Concavity in a coupling for the three-state quantum Potts model on the complete graph of five sites

The bonds ⟨ij⟩ are 1–2, 1–3, 1–4, 1–5, 2–3, 2–4, 2–5, 3–4, 3–5, 4–5. Each site has one of three colours. A bond with equal colours has energy J, and each change of one site's colour has amplitude −h. Bound the lowest eigenvalue E(J) over the whole range given, and at its midpoint the ground-state mean O of dH/dJ, which is the number of bonds with equal colours.
  (a) h = 1; −3 ≤ J ≤ −1
  (b) h = 1; −4 ≤ J ≤ 0
  (c) h = 1; 5 ≤ J ≤ 7
  (d) h = 1; −5 ≤ J ≤ −3

Bounds are rounded outwards (lower ones down, upper ones up). Percentages come from the rounded numbers as printed.

(a) No off-diagonal element is positive, so by Perron–Frobenius some ground state is nonnegative and has every symmetry. Up to the site permutations (1 2 3 4 5) and (1 2), and renaming the colours, the amplitudes (with their weights) are ψ₁ on AAAAA (3), ψ₂ on AAAAB (30), ψ₃ on AAABB (60), ψ₄ on AAABC (60), ψ₅ on AABBC (90). The weight w counts the configurations that share an amplitude. H is symmetric for the squared norm Σ wψ², and ⟨H⟩ = Σ wψ(Hψ)/Σ wψ². On the amplitudes, H acts as
  (Hψ)₁ = 10Jψ₁ − 10ψ₂
  (Hψ)₂ = −ψ₁ + (−1 + 6J)ψ₂ − 4ψ₃ − 4ψ₄
  (Hψ)₃ = −2ψ₂ + (−3 + 4J)ψ₃ − 2ψ₄ − 3ψ₅
  (Hψ)₄ = −2ψ₂ − 2ψ₃ + 3Jψ₄ − 6ψ₅
  (Hψ)₅ = −2ψ₃ − 4ψ₄ + (−4 + 2J)ψ₅

For any positive ψ, the lowest level is a weighted average of the entry-by-entry ratios Hψ/ψ, as the overlap of ψ with that nonnegative ground state shows. So the least ratio is a lower bound (Barta). Barta's bound at the two ends:
  at J = −3, ψ = (51, 5, 1, 1, 1) gives Hψ = (−1580, −154, −30, −27, −16) and E ≥ −1580/51 ≥ −30.99
  at J = −1, ψ = (52, 21, 13, 11, 9) gives Hψ = (−730, −295, −182, −155, −124) and E ≥ −155/11 ≥ −14.10
A minimum of linear functions is concave, so in between E lies above the chord through these bounds: E ≥ −5.655 + 8.445J.

The trial state (8, 1, 0, 0, 0) gives
  E ≤ [−240 − 270 + (1920 + 180)J]/(192 + 30) = (−510 + 2100J)/222,
so −22.545 ≤ E(−2) ≤ −21.21. The midpoint's ground state is a trial state at both ends, so E(midpoint ± s) ≤ E(midpoint) ± sO. Thus (−14.1 + 21.21) ≤ O ≤ (−21.21 + 30.99), or 7.110 ≤ O ≤ 9.780. Numerically (uncertified) E(−2) ≈ −21.498 and O ≈ 9.021, so the range is 30% of |O|.

(b) Now
  (Hψ)₁ = 10Jψ₁ − 10ψ₂
  (Hψ)₂ = −ψ₁ + (−1 + 6J)ψ₂ − 4ψ₃ − 4ψ₄
  (Hψ)₃ = −2ψ₂ + (−3 + 4J)ψ₃ − 2ψ₄ − 3ψ₅
  (Hψ)₄ = −2ψ₂ − 2ψ₃ + 3Jψ₄ − 6ψ₅
  (Hψ)₅ = −2ψ₃ − 4ψ₄ + (−4 + 2J)ψ₅

Barta's bound at the two ends:
  at J = −4, ψ = (54, 4, 1, 1, 1) gives Hψ = (−2200, −162, −32, −28, −18) and E ≥ −1100/27 ≥ −40.75
  at J = 0, ψ = (1, 1, 1, 1, 1) gives Hψ = (−10, −10, −10, −10, −10) and E ≥ −10
The chord gives E ≥ −10 + 7.6875J.

The trial state (8, 1, 0, 0, 0) gives
  E ≤ [−240 − 270 + (1920 + 180)J]/(192 + 30) = (−510 + 2100J)/222,
so −25.375 ≤ E(−2) ≤ −21.21. The ends then give (−10 + 21.21)/2 ≤ O ≤ (−21.21 + 40.75)/2, or 5.605 ≤ O ≤ 9.770. Numerically E(−2) ≈ −21.498 and O ≈ 9.021, so the range is 46% of |O|.

(c) Now
  (Hψ)₁ = 10Jψ₁ − 10ψ₂
  (Hψ)₂ = −ψ₁ + (−1 + 6J)ψ₂ − 4ψ₃ − 4ψ₄
  (Hψ)₃ = −2ψ₂ + (−3 + 4J)ψ₃ − 2ψ₄ − 3ψ₅
  (Hψ)₄ = −2ψ₂ − 2ψ₃ + 3Jψ₄ − 6ψ₅
  (Hψ)₅ = −2ψ₃ − 4ψ₄ + (−4 + 2J)ψ₅

Barta's bound at the two ends:
  at J = 5, ψ = (2, 8, 17, 31, 53) gives Hψ = (20, 38, 52, 97, 160) and E ≥ 160/53 ≥ 3.01
  at J = 7, ψ = (1, 5, 13, 27, 54) gives Hψ = (20, 44, 99, 207, 406) and E ≥ 203/27 ≥ 7.51
The chord gives E ≥ −8.24 + 2.25J.

The trial state (0, 1, 3, 6, 11) gives
  E ≤ [−1110 − 10080 − 26640 − 73260 + (180 + 2160 + 6480 + 21780)J]/(30 + 540 + 2160 + 10890) = (−111090 + 30600J)/13620,
so 5.260 ≤ E(6) ≤ 5.33. The ends then give (7.51 − 5.33) ≤ O ≤ (5.33 − 3.01), or 2.180 ≤ O ≤ 2.320. Numerically E(6) ≈ 5.319 and O ≈ 2.246, so the range is 6.2% of |O|.

(d) Now
  (Hψ)₁ = 10Jψ₁ − 10ψ₂
  (Hψ)₂ = −ψ₁ + (−1 + 6J)ψ₂ − 4ψ₃ − 4ψ₄
  (Hψ)₃ = −2ψ₂ + (−3 + 4J)ψ₃ − 2ψ₄ − 3ψ₅
  (Hψ)₄ = −2ψ₂ − 2ψ₃ + 3Jψ₄ − 6ψ₅
  (Hψ)₅ = −2ψ₃ − 4ψ₄ + (−4 + 2J)ψ₅

Barta's bound at the two ends:
  at J = −5, ψ = (50, 3, 1, 1, 1) gives Hψ = (−2530, −151, −34, −29, −20) and E ≥ −253/5 = −50.6
  at J = −3, ψ = (51, 5, 1, 1, 1) gives Hψ = (−1580, −154, −30, −27, −16) and E ≥ −1580/51 ≥ −30.99
The chord gives E ≥ −1.575 + 9.805J.

The trial state (15, 1, 0, 0, 0) gives
  E ≤ [−450 − 480 + (6750 + 180)J]/(675 + 30) = (−930 + 6930J)/705,
so −40.795 ≤ E(−4) ≤ −40.63. The ends then give (−30.99 + 40.63) ≤ O ≤ (−40.63 + 50.6), or 9.640 ≤ O ≤ 9.970. Numerically E(−4) ≈ −40.669 and O ≈ 9.819, so the range is 3.4% of |O|.